How many s, p, d and f electrons does Hf⁴⁷⁺ have?

Hf⁴⁷⁺ (manganese-like hafnium) has 25 electrons and a fixed nucleus, with H = Σᵢ(−½∇ᵢ² − 72/rᵢ) + W (continuum, nonrelativistic, atomic units), where W sums 1/rᵢⱼ over 300 pairs. Let n count the electrons with orbital angular momentum l. Bound ⟨n⟩ in an exact ground state, of energy E.

Bounds are rounded outwards (lower ones down, upper ones up). The gap and percentages come from the printed numbers.

The Hartree–Fock determinant [Ar] 3d⁷ ⁴F gives E ≤ −12598. So for any number t, a lower bound L on H + tn gives, in the ground state, t⟨n⟩ ≥ L − E ≥ L + 12598. Smearing the 25 electrons to Gaussians of width s lowers their repulsion, and their difference from a screening charge (charges q shaped like exp(−r²/a²)) has a positive Coulomb energy. Dropping that square gives Onsager's inequality W ≥ Σᵢu(rᵢ) − D, with u(r) = maxₛ[Σq erf(r/√(a² + s²))/r − 1/(√(2π)s)] and D = ΣΣqq′/√(π(a² + a′²)). That leaves independent electrons, whose lowest levels we add up. At t = 0, (q, a) = (1.6, 0.02), (5.4, 0.055), (7.9, 0.13), (10, 0.2) gives D ≤ 2026.90 (the unrounded sum of self-energies near 51.1, 212, 192, 199 and cross terms near 167, 108, 89.8, 341, 294, 374). At a few radii, with one term for each Gaussian and the smeared electron's self-energy last, adding the terms as rounded:

r | best s | u(r) | screened charge 72 − ru
0.01 | 0.014 | 70 + 106 + 68 + 56 − 28 = 272 | 69.3
0.02 | 0.016 | 58 + 102 + 68 + 56 − 25 = 259 | 66.8
0.05 | 0.026 | 31.0 + 81.5 + 64.2 + 54.8 − 15.3 = 216.2 | 61.2
0.1 | 0.042 | 16.0 + 51.8 + 55.3 + 51.1 − 9.5 = 164.7 | 55.5
0.2 | 0.074 | 8.0 + 26.9 + 37.2 + 40.8 − 5.4 = 107.5 | 50.5
0.5 | 0.22 | 3.20 + 10.78 + 15.71 + 19.65 − 1.81 = 47.53 | 48.2

Lower bounds on the filled levels of −½∇² − 72/r + u are 1s² −2334.93, 2s² −466.15, 2p⁶ −452.58, 3s² −172.49, 3p⁶ −166.44, 3d⁷ −155.46, so E ≥ −10749.48 − 2026.90 ≥ −12777. That gap, 179 or 1.4% of the upper bound's size, gets divided by t, so t can't be small, while a large t distorts the atom.

The term tn shifts every level of one l by t, so t > 0 bounds the count from below and t < 0 from above. Each time the screening is refitted and the levels are refilled. An l that the determinant leaves empty is only lowered. The table has the best t of a round series, and, if that gives information, a smaller and a larger one.

l | t | L | count
s | 150 | −12142 | ≥ 3.0
s | 300 | −11542 | ≥ 3.5
s | 700 | −10648 | ≥ 2.7
s | −50 | −13077 | ≤ 9.6
s | −100 | −13440 | ≤ 8.5
s | −200 | −14767 | ≤ 10.9
p | 50 | −12293 | ≥ 6.1
p | 100 | −11900 | ≥ 6.9
p | 200 | −11300 | ≥ 6.4
p | −30 | −13137 | ≤ 18.0
p | −70 | −13617 | ≤ 14.6
p | −150 | −15110 | ≤ 16.8
d | 30 | −12567 | ≥ 1.0
d | 70 | −12291 | ≥ 4.3
d | 150 | −12263 | ≥ 2.2
d | −50 | −13243 | ≤ 12.9
d | −100 | −13799 | ≤ 12.1
d | −200 | −15299 | ≤ 13.6
f | −30 | −12777 | ≤ 6.0
f | −70 | −12777 | ≤ 2.6
f | −150 | −13622 | ≤ 6.9

With the s levels lowered by 100, (q, a) = (1.6, 0.02), (5.9, 0.057), (12.1, 0.15), (5.3, 0.3) gives D ≤ 1907.27 and, per electron, the lower bounds 1s² −2442.49, 2s² −572.21, 2p⁶ −458.94, 3s² −275.85, 4s² −189.88, 3p⁶ −170.03, 3d⁵ −159.61, so H + tn ≥ −11532.73 − 1907.27 ≥ −13440. Compared with t = 0, the filling has 2 more in 4s, with 2 fewer in 3d. Hence the s count is ≤ (−13440 + 12598)/(−100) ≤ 8.5.

With the p levels lowered by 70, (q, a) = (1.8, 0.021), (5.7, 0.058), (9.7, 0.14), (7.7, 0.22) gives D ≤ 2010.85 and, per electron, the lower bounds 1s² −2335.28, 2p⁶ −523.32, 2s² −466.94, 3p⁶ −237.02, 3s² −173.04, 3d⁷ −156.15, so H + tn ≥ −11605.61 − 2010.85 ≥ −13617. The filling is that of t = 0. Hence the p count is ≤ (−13617 + 12598)/(−70) ≤ 14.6.

With the f levels lowered by 70, (q, a) = (1.6, 0.02), (5.3, 0.055), (9, 0.13), (9.1, 0.21) gives D ≤ 2031.80 and, per electron, the lower bounds 1s² −2334.85, 2s² −465.88, 2p⁶ −452.32, 3s² −172.33, 3p⁶ −166.28, 3d⁷ −155.27, so H + tn ≥ −10744.61 − 2031.80 ≥ −12777. The filling is that of t = 0. Hence the f count is ≤ (−12777 + 12598)/(−70) ≤ 2.6.

Taking the best rows, and that each count lies between 0 and 25:

l | determinant | certified
s | 2 + 2 + 2 | 3.5 to 8.5
p | 6 + 6 | 6.9 to 14.6
d | 7 | 4.3 to 12.1
f | 0 | 0.0 to 2.6

The lower bounds account for 14.7 of the 25 electrons, or 59%. The table shows a positive mean count for s, p and d, and leaves that open for f.